The Neumann gap of a polyomino of 14 squares

· A B C ·
· · D E ·
· F G H I
J K L · ·
M N · · ·

With ∂ψ/∂n = 0 on the boundary of these 14 unit squares, the continuum −∇² has λ₁ = 0. Bound λ₂. Where is its eigenfunction steepest?

Bounds are rounded outwards (lower ones down, upper ones up). Widths come from the printed bounds.

Let m be the mean of ψ on a square. Over adjacent pairs, Σ(m − m′)² ≤ ∫|∇ψ|², and the variance within the squares is at most ∫|∇ψ|²/π². Adding the variances between and within them gives 1/λ₂ ≤ 1/a + 1/π², where a is the gap of the squares' graph Laplacian.

Dropping CE, EH, KL and MN leaves a tree. Join every pair of squares by its path. By Cauchy–Schwarz, 14/a is at most the largest total length of the paths through one link.

link | smaller side | sizes | each side's summed distances to it | total length
FG | FJKMN | 5, 9 | 8, 15 | 5×9 + 9×8 + 5×15 = 192
DG | ABCDE | 5, 9 | 6, 17 | 5×9 + 9×6 + 5×17 = 184
FK | JKMN | 4, 10 | 4, 24 | 4×10 + 10×4 + 4×24 = 176
BD | ABC | 3, 11 | 2, 27 | 3×11 + 11×2 + 3×27 = 136
JK | JM | 2, 12 | 1, 35 | 2×12 + 12×1 + 2×35 = 106
GH | HI | 2, 12 | 1, 25 | 2×12 + 12×1 + 2×25 = 86
JM | M | 1, 13 | 0, 47 | 13 + 47 = 60
AB | A | 1, 13 | 0, 39 | 13 + 39 = 52
BC | C | 1, 13 | 0, 39 | 13 + 39 = 52
HI | I | 1, 13 | 0, 37 | 13 + 37 = 50
KN | N | 1, 13 | 0, 37 | 13 + 37 = 50
DE | E | 1, 13 | 0, 31 | 13 + 31 = 44
GL | L | 1, 13 | 0, 27 | 13 + 27 = 40

So a ≥ 7/96 and λ₂ ≥ 0.0723. The full Laplacian has the diagonal (1, 3, 2, 3, 3, 2, 4, 3, 1, 2, 4, 2, 2, 2). With 0.181 taken off it, the pivots are 0.819, 1.60, 1.19, 1.87, 0.735, 1.82, 1.82, −0.988, 1.83, 1.82, 2.74, 1.54, 1.13, 0.0045. Only H's is negative, so a > 0.181 and λ₂ ≥ 0.177. From above, try a bilinear ψ with these corner values:

  · −21 −20 −18 −17   ·
  · −22 −17 −15 −15   ·
  ·   9  −1  −8 −10 −12
 22  15   8   1 −10 −12
 23  21  15   9   ·   ·
 24  23  22   ·   ·   ·

Summed from A to N, ∫|∇ψ|² = (76 + 78 + 40 + 912 + 226 + 780 + 780 + 456 + 24 + 220 + 508 + 592 + 28 + 220)/6 = 2470/3, ∫ψ² = (14434 + 11064 + 9526 + 4218 + 5296 + 2550 + 390 + 1848 + 4368 + 14866 + 8086 + 2746 + 18646 + 14866)/36 = 28226/9 and ∫ψ = 1/4. Without its mean, ψ gives λ₂ ≤ 0.263. On triangles of diameter h, Crouzeix–Raviart elements with Liu's correction, and conforming linear ones, give these lower and upper bounds:

h | edges | lower | upper | width/upper | time
1 | 95 | 0.200 | 0.266 | 25% | 6 ms
1/2 | 358 | 0.216 | 0.242 | 11% | 10 ms
1/4 | 1388 | 0.2237 | 0.2333 | 4.1% | 20 ms
1/8 | 5464 | 0.2265 | 0.2303 | 1.7% | 0.2 s (also bounding λ₃ to λ₆)

As the last mesh also gives λ₃ ≥ 0.601, the level is simple. An accurate trial state spends these percentages of its kinetic energy in each square, uncertified:

 ·  1  3  1  ·
 ·  · 16  4  ·
 · 13 22  8 <1
 3 13 12  ·  ·
 1  3  ·  ·  ·

D, G and K take 51% of it, on 21% of the area.